Seven quantum particles joined as a network of 13 bonds: bounds from springs

Seven distinguishable particles of mass 1 move in the three-dimensional continuum at zero total momentum. They are bonded along 12, 16, 17, 24, 25, 34, 35, 36, 37, 45, 47, 56, 67, and H = Σpᵢ²/2mᵢ + Σ_bonds v(r), with ħ = 1. Bound the ground-state energy E for v = −1/r and v = r.

Bounds are rounded outwards (lower ones down, upper ones up), and the constants in their formulas in the safe direction. Percentages come from the printed numbers.

If the kinetic energy is at least Σap², with each p conjugate to its bond, then E is at least the sum of the lowest levels e(a) of ap² + v. The naive split divides each particle's 1/2m equally among its bonds. Any springs kr²/2 on the bonds give a split that wastes nothing: if their ground state has ⟨r²⟩ = (3/2)D on a bond, then a = kD²/2 and p = Σₗ⟨rₗ·r⟩pₗ/⟨r²⟩ (optimized Hall–Post). In the tables D, a and e are rounded down in turn, and sums count each bond of a row. For k = 1 the normal modes' z = ω² solve (z − 4)(z − 6)(z² − 8z + 14)² = 0, and are 2.59, 2.59, 4, 5.41, 5.41, 6, so Σω = ΣD ≈ 12.32.
bonds | naive a | D | a
12 | 1/6 + 1/6 = 1/3 | 1.051642 | 0.552975
16, 17, 24, 25 | 1/6 + 1/8 = 7/24 | 0.981833 | 0.481998
34, 35, 36, 37 | 1/8 + 1/8 = 1/4 | 0.913912 | 0.417617
45, 67 | 1/8 + 1/8 = 1/4 | 0.908248 | 0.412457
47, 56 | 1/8 + 1/8 = 1/4 | 0.934069 | 0.436242

For v = −1/r, scaling gives e(a) = −0.25/a. The best springs obey k ∝ 1/D^(3/2), solved by iteration (0.06 s) and rounded.
bond | naive e | e at k = 1 | tuned k | D | a | e
12 | −0.7500 | −0.4522 | 0.64 | 1.24617 | 0.49694 | −0.5031
16 (×4) | −0.8572 | −0.5187 | 0.78 | 1.09469 | 0.46735 | −0.5350
34 (×4) | −1.0000 | −0.5987 | 1 | 0.92728 | 0.42992 | −0.5816
45 (×2) | −1.0000 | −0.6062 | 0.98 | 0.93891 | 0.43196 | −0.5788
47 (×2) | −1.0000 | −0.5731 | 0.94 | 0.96853 | 0.44088 | −0.5671
Summing over bonds gives E ≥ −12.1788 (naive), −7.2804 (k = 1) and −7.2613 (tuned k). Parabolas α + 0.138 kr²/2 that touch v lie above it, so envelope theory gives Σα + (3/2)Σω ≤ −9.6812 + 17.3749 × √0.138, and E ≤ −3.2267. A Gaussian with variances sD has ⟨H⟩ ≤ 4.3438/s − 10.347/√s, so E ≤ −6.1616 at s = 0.705. Write it as exp(−ρ²/4s). Any function of this hyperradius ρ sees at most −0.96529∇² − 42.039/ρ in 18 dimensions, the operator that reproduces those terms, so E ≤ −6.3350.
Thus −7.2613 ≤ E ≤ −6.3350. Relative to the best upper bound, the three splits fall short by 92%, 15% and 15%, and the envelope misses by 49%. Tuning the springs closes 2% of the gap left at k = 1.

For v = r, scaling gives e(a) ≥ 2.3381 a^(1/3). The best springs obey k ∝ 1/√D, solved by iteration (0.07 s) and rounded.
bond | naive e | e at k = 1 | tuned k | D | a | e
12 | 1.621 | 1.91910 | 0.92 | 1.084831 | 0.541354 | 1.90556
16 (×4) | 1.550 | 1.83320 | 0.96 | 0.999807 | 0.479814 | 1.83043
34 (×4) | 1.472 | 1.74765 | 1 | 0.916051 | 0.419574 | 1.75038
45 (×2) | 1.472 | 1.74042 | 1 | 0.912823 | 0.416622 | 1.74626
47 (×2) | 1.472 | 1.77325 | 0.99 | 0.939774 | 0.437171 | 1.77451
Summing over bonds gives E ≥ 19.597 (naive), 23.26984 (k = 1) and 23.27034 (tuned k). Parabolas α + 0.808 kr²/2 that touch v lie above it, so envelope theory gives Σα + (3/2)Σω ≤ 8.215 + 18.282 × √0.808, and E ≤ 24.649. A Gaussian with variances sD has ⟨H⟩ ≤ 4.57047/s + 20.2971 √s, so E ≤ 23.337 at s = 0.588. Functions of its hyperradius see at most −1.01566∇² + 4.85095 ρ in 18 dimensions, so E ≤ 23.323.
Thus 23.27034 ≤ E ≤ 23.323. Relative to the best upper bound, the three splits fall short by 16%, 0.23% and 0.23%, and the envelope misses by 5.7%. Tuning the springs closes under 1% of the gap left at k = 1.